Frustrating spins 1/2 on an 8-site fragment of the face-centred cubic lattice

All 8 sites have spin s = 1/2. H = Σ J Sᵢ·Sⱼ over 14 bonds:
J = 3 on 1–4, 2–3, 4–5
J = 1 on 2–4, 3–6, 4–6, 4–7, 6–8, 7–8
J = x on 1–2, 1–5, 2–5, 2–6, 4–8
As x rises from 0, bound the first point x* at which the ground state's total spin changes.

Bounds are rounded outwards (lower ones down, upper ones up), and the intercepts and slopes of the states' lines are rounded up. Percentages come from the printed bounds.

Write H = A + xB. For x ≤ 0, Lieb–Mattis applies to the sublattices {1,2,5,6,7} and {3,4,8}, of spins 5×1/2 = 5/2 and 3×1/2 = 3/2, so S = 1. Let E be the lowest energy with S = 1, and F that of the other 4 sectors. Certified diagonalization (<0.1 s) gives, at x = 0:
S | multiplets | energy ≥ | slope ⟨B⟩ ≤
0 | 14 | −6.035 | 0.328
1 | 28 | −6.608 | 0.684
2 | 20 | −5.207 | 0.509
3 | 7 | −2.009 | 0.861
4 | 1 | 3.749 | 1.251

Split B into solvable pieces, with S(…) summing spins:
  0.5 S(1,2,5)² ≥ 0.5×(1/2)×(3/2) = 0.375
  S₂·S₆ ≥ −(1/2)×(1/2 + 1) = −0.75
  S₄·S₈ ≥ −(1/2)×(1/2 + 1) = −0.75
Subtract the squares' s(s+1) terms, 1.5×0.75 = 1.125. So B ≥ 0.375 − 0.75 − 0.75 − 1.125 = −2.25. By Weyl, F ≥ −6.035 − 2.25x while E's state at x = 0 gives E ≤ −6.607 + 0.684x, so x* ≥ 0.572/2.934 ≥ 0.194.

E and F are concave, so they lie above their chords and below their states' lines ⟨A⟩ + x⟨B⟩. The spin holds while one of E's lines is under F's chords, and has changed once one of F's lines is under E's chords. A coarse scan first finds the spin changed at x = 3, so start there.
x = 3: E ≥ −7.286 with line −1.315 − 1.99x, and F ≥ −7.291 (S = 0) with line −1.336 − 1.984x.
  −6.607 + 0.684x minus F's chord is −0.572 at 0 and 2.736 at 3, so x* ≥ 3×0.572/3.308 ≥ 0.51.
  −1.336 − 1.984x minus E's chord is 5.272 at 0 and −0.002 at 3, so x* ≤ 3×5.272/5.274 ≤ 3.00.
x = 2: E ≥ −6.464 with line −5.369 − 0.547x, and F ≥ −6.145 (S = 0) with line −5.114 − 0.515x.
  −6.607 + 0.684x minus F's chord is −0.572 at 0 and 0.906 at 2, so x* ≥ 2×0.572/1.478 ≥ 0.77.
x = 1.5: E ≥ −6.258 with line −5.856 − 0.267x, and F ≥ −5.95 (S = 0) with line −5.551 − 0.264x.
  [0, 1.5] is safe: at worst, where two of E's lines meet at 0.751/0.951, −6.066 < −5.991.
  [1.5, 2] is safe: at worst, where two of E's lines meet at 0.487/0.28, −6.320 < −6.044.
  −5.369 − 0.547x minus F's chord is −0.318 at 2 and 0.281 at 3, so x* ≥ 2 + 1×0.318/0.599 ≥ 2.53.
x = 2.8: E ≥ −7.058 with line −4.439 − 0.935x, and F ≥ −6.898 (S = 0) with line −1.461 − 1.941x.
  [2, 2.8] is safe: at worst, at 2.8, −7.057 < −6.898.
  −4.439 − 0.935x minus F's chord is −0.159 at 2.8 and 0.047 at 3, so x* ≥ 2.8 + 0.2×0.159/0.206 ≥ 2.954.
  −1.336 − 1.984x minus E's chord is 0.1668 at 2.8 and −0.002 at 3, so x* ≤ 2.8 + 0.2×0.1668/0.1688 ≤ 2.998.
x = 2.98: E ≥ −7.2461 with line −1.3268 − 1.9863x, and F ≥ −7.2504 (S = 0) with line −1.3487 − 1.9803x.
  −4.439 − 0.935x minus F's chord is −0.159 at 2.8 and 0.0251 at 2.98, so x* ≥ 2.8 + 0.18×0.159/0.1841 ≥ 2.955.
  −1.3487 − 1.9803x minus E's chord is 0.16446 at 2.8 and −0.003894 at 2.98, so x* ≤ 2.8 + 0.18×0.16446/0.168354 ≤ 2.976.
x = 2.97: E ≥ −7.2263 with line −1.3326 − 1.9843x, and F ≥ −7.2306 (S = 0) with line −1.3548 − 1.9783x.
  −1.3548 − 1.9783x minus E's chord is 0.16396 at 2.8 and −0.004051 at 2.97, so x* ≤ 2.8 + 0.17×0.16396/0.168011 ≤ 2.966.
x = 2.96: E ≥ −7.2135 with line −4.2264 − 1.0091x, and F ≥ −7.2108 (S = 0) with line −1.3609 − 1.9763x.
  [2.8, 2.96] is safe: at worst, at 2.96, −7.213 < −7.211.
  −4.2264 − 1.0091x minus F's chord is −0.002536 at 2.96 and 0.007173 at 2.97, so x* ≥ 2.96 + 0.01×0.002536/0.009709 ≥ 2.9626.
  −1.3609 − 1.9763x minus E's chord is 0.002752 at 2.96 and −0.004211 at 2.97, so x* ≤ 2.96 + 0.01×0.002752/0.006963 ≤ 2.9640.

So 2.9626 ≤ x* ≤ 2.9640. The width is 0.047% of the lower end, and Weyl's bound reached 6.5% of that end. To first order in x, S = 0 would cross at (−6.035 + 6.608)/(0.684 − 0.328) ≈ 1.61. Classical spins start to cant near 0.500. Further diagonalization finds a ground state with S = 0 at x = 2.97, 3, 5 and 10.